Uncertainty principles compared for a quartic potential in two dimensions

(a) A particle in two dimensions has H = −∇² + V with V = 9r⁴ (ħ²/2m = 1). E₀ is its lowest energy with angular momentum ℓ = 1. Find which inequalities for the kinetic energy T bound E₀, and how well.
(b) As in (a), with ℓ = 2.
(c) As in (a), with ℓ = 3.

Bounds are rounded outwards (lower ones down, upper ones up). Gaps and percentages come from the rounded numbers as printed.

(a) Writing ψ = re^(iθ)f(r) makes f a radial function in 4 dimensions, with ∇²f = f″ + 3f′/r and weight r³.

The radial field r^q has divergence (q + 3)r^(q − 1), so Cauchy–Schwarz gives 4T⟨r^(2q)⟩ ≥ (q + 3)²⟨r^(q − 1)⟩². The power means ⟨r^k⟩^(1/k) grow with k.

Hardy, q = −1. T ≥ ⟨1/r²⟩, so H ≥ U = 9r⁴ + 1/r², and
  r²(U − 31/8) = 9r⁶ − 31r²/8 + 1 = 9r²(r² − 1/3)² + 6(r² − 13/32)² + 5/512 ≥ 0
gives E₀ ≥ 31/8 = 3.875.

Coulomb, q = 0. With s = 1/⟨1/r⟩, T ≥ 9/(4s²), while ⟨r⁴⟩ ≥ s⁴. So ⟨H⟩ ≥ F = 9s⁴ + 9/(4s²), and
  s²(F − 27/4) = 9s⁶ − 27s²/4 + 9/4 = (s² − 1/2)²(9s² + 9) ≥ 0
gives E₀ ≥ 27/4 = 6.75.

Heisenberg, q = 1. With s = √⟨r²⟩, T ≥ 4/s², while ⟨r⁴⟩ ≥ s⁴. So ⟨H⟩ ≥ F = 9s⁴ + 4/s², and
  s²(F − 39/4) = 9s⁶ − 39s²/4 + 4 = 9s²(s² − 1/2)² + 9(s² − 2/3)² ≥ 0
gives E₀ ≥ 39/4 = 9.75.

Upper bound. The mean energy of any trial state is at least E₀. The state f = e^(−ar²/2) has ⟨rⁿ⁺²⟩/⟨rⁿ⟩ = (n + 4)/(2a), and kinetic energy 2a. So ⟨H⟩ = 2a + 54/a², which has a minimum near a = 3.78, and a = 4 gives E₀ ≤ 8 + 27/8 = 91/8 = 11.375.

A more flexible state does better. Take f = (1 + 4r²/3)φ with φ = e^(−5r²/2), so that f′/φ = −20r³/3 − 7r/3. Averaging over the normalized φ², ⟨rⁿ⁺²⟩/⟨rⁿ⟩ = (n + 4)/10, so ⟨r²⟩ = 2/5, ⟨r⁴⟩ = 6/25, ⟨r⁶⟩ = 24/125 and ⟨r⁸⟩ = 24/125. Then
  norm = ⟨16r⁴/9 + 8r²/3 + 1⟩ = 32/75 + 16/15 + 1 = 187/75
  kinetic = ⟨400r⁶/9 + 280r⁴/9 + 49r²/9⟩ = 128/15 + 112/15 + 98/45 = 818/45
  potential = ⟨16r⁸ + 24r⁶ + 9r⁴⟩ = 384/125 + 576/125 + 54/25 = 246/25
and E₀ ≤ (818/45 + 246/25)/(187/75) = 6304/561 < 11.238.

So 9.750 ≤ E₀ ≤ 11.238, a gap of 13% of the height above the bottom of the well. Numerically (uncertified) E₀ ≈ 11.2204. On the same scale the lower bounds 3.875, 6.750 and 9.750 miss it by 65%, 40% and 13%, and the upper bounds 11.375 and 11.238 by 1.4% and 0.16%.

(b) Writing ψ = r²e^(2iθ)f(r) makes f a radial function in 6 dimensions, with ∇²f = f″ + 5f′/r and weight r⁵.

The radial field r^q has divergence (q + 5)r^(q − 1), so Cauchy–Schwarz gives 4T⟨r^(2q)⟩ ≥ (q + 5)²⟨r^(q − 1)⟩².

Hardy, q = −1. T ≥ 4⟨1/r²⟩, so H ≥ U = 9r⁴ + 4/r², and
  r²(U − 39/4) = 9r⁶ − 39r²/4 + 4 = 9r²(r² − 1/2)² + 9(r² − 2/3)² ≥ 0
gives E₀ ≥ 39/4 = 9.75.

Coulomb, q = 0. With s = 1/⟨1/r⟩, T ≥ 25/(4s²), while ⟨r⁴⟩ ≥ s⁴. So ⟨H⟩ ≥ F = 9s⁴ + 25/(4s²), and
  s²(F − 53/4) = 9s⁶ − 53s²/4 + 25/4 = 9s²(s² − 2/3)² + 12(s² − 23/32)² + 13/256 ≥ 0
gives E₀ ≥ 53/4 = 13.25.

Heisenberg, q = 1. With s = √⟨r²⟩, T ≥ 9/s², while ⟨r⁴⟩ ≥ s⁴. So ⟨H⟩ ≥ F = 9s⁴ + 9/s², and
  s²(F − 17) = 9s⁶ − 17s² + 9 = (s² − 4/5)²(9s² + 239/20) + (49/20)(s² − 26/35)² ≥ 0
gives E₀ ≥ 17.

Upper bound. The state f = e^(−ar²/2) has ⟨rⁿ⁺²⟩/⟨rⁿ⟩ = (n + 6)/(2a), and kinetic energy 3a. So ⟨H⟩ = 3a + 108/a², which has a minimum near a = 4.16, and a = 4 gives E₀ ≤ 12 + 27/4 = 75/4 = 18.75.

A more flexible state does better. Take f = (1 + 4r²/3)φ with φ = e^(−8r²/3), so that f′/φ = −64r³/9 − 8r/3. Averaging over the normalized φ², ⟨rⁿ⁺²⟩/⟨rⁿ⟩ = 3(n + 6)/32, so ⟨r²⟩ = 9/16, ⟨r⁴⟩ = 27/64, ⟨r⁶⟩ = 405/1024 and ⟨r⁸⟩ = 3645/8192. Then
  norm = ⟨16r⁴/9 + 8r²/3 + 1⟩ = 3/4 + 3/2 + 1 = 13/4
  kinetic = ⟨4096r⁶/81 + 1024r⁴/27 + 64r²/9⟩ = 20 + 16 + 4 = 40
  potential = ⟨16r⁸ + 24r⁶ + 9r⁴⟩ = 3645/512 + 1215/128 + 243/64 = 10449/512
and E₀ ≤ (40 + 10449/512)/(13/4) = 30929/1664 < 18.588.

So 17.000 ≤ E₀ ≤ 18.588, a gap of 8.6% of the height above the bottom of the well. Numerically (uncertified) E₀ ≈ 18.5712. On the same scale the lower bounds 9.750, 13.250 and 17.000 miss it by 47%, 29% and 8.5%, and the upper bounds 18.750 and 18.588 by 0.96% and 0.090%.

(c) Writing ψ = r³e^(3iθ)f(r) makes f a radial function in 8 dimensions, with ∇²f = f″ + 7f′/r and weight r⁷.

The radial field r^q has divergence (q + 7)r^(q − 1), so Cauchy–Schwarz gives 4T⟨r^(2q)⟩ ≥ (q + 7)²⟨r^(q − 1)⟩².

Hardy, q = −1. T ≥ 9⟨1/r²⟩, so H ≥ U = 9r⁴ + 9/r², and
  r²(U − 17) = 9r⁶ − 17r² + 9 = (r² − 4/5)²(9r² + 239/20) + (49/20)(r² − 26/35)² ≥ 0
gives E₀ ≥ 17.

Coulomb, q = 0. With s = 1/⟨1/r⟩, T ≥ 49/(4s²), while ⟨r⁴⟩ ≥ s⁴. So ⟨H⟩ ≥ F = 9s⁴ + 49/(4s²), and
  s²(F − 83/4) = 9s⁶ − 83s²/4 + 49/4 = (s² − 5/6)²(9s² + 9) + 6(s² − 1)² ≥ 0
gives E₀ ≥ 83/4 = 20.75.

Heisenberg, q = 1. With s = √⟨r²⟩, T ≥ 16/s², while ⟨r⁴⟩ ≥ s⁴. So ⟨H⟩ ≥ F = 9s⁴ + 16/s², and
  s²(F − 199/8) = 9s⁶ − 199s²/8 + 16 = 9s²(s² − 1)² + 18(s² − 271/288)² + 287/4608 ≥ 0
gives E₀ ≥ 199/8 = 24.875.

Upper bound. The state f = e^(−ar²/2) has ⟨rⁿ⁺²⟩/⟨rⁿ⟩ = (n + 8)/(2a), and kinetic energy 4a. So ⟨H⟩ = 4a + 180/a², which has a minimum near a = 4.48, and a = 9/2 gives E₀ ≤ 18 + 80/9 = 242/9 < 26.889.

A more flexible state does better. Take f = (1 + 8r²/5)φ with φ = e^(−14r²/5), so that f′/φ = −224r³/25 − 12r/5. Averaging over the normalized φ², ⟨rⁿ⁺²⟩/⟨rⁿ⟩ = 5(n + 8)/56, so ⟨r²⟩ = 5/7, ⟨r⁴⟩ = 125/196, ⟨r⁶⟩ = 1875/2744 and ⟨r⁸⟩ = 9375/10976. Then
  norm = ⟨64r⁴/25 + 16r²/5 + 1⟩ = 80/49 + 16/7 + 1 = 241/49
  kinetic = ⟨50176r⁶/625 + 5376r⁴/125 + 144r²/25⟩ = 384/7 + 192/7 + 144/35 = 432/5
  potential = ⟨576r⁸/25 + 144r⁶/5 + 9r⁴⟩ = 6750/343 + 6750/343 + 1125/196 = 61875/1372
and E₀ ≤ (432/5 + 61875/1372)/(241/49) < 26.737.

So 24.875 ≤ E₀ ≤ 26.737, a gap of 7.0% of the height above the bottom of the well. Numerically (uncertified) E₀ ≈ 26.7148. On the same scale the lower bounds 17.000, 20.750 and 24.875 miss it by 36%, 22% and 6.9%, and the upper bounds 26.889 and 26.737 by 0.65% and 0.083%.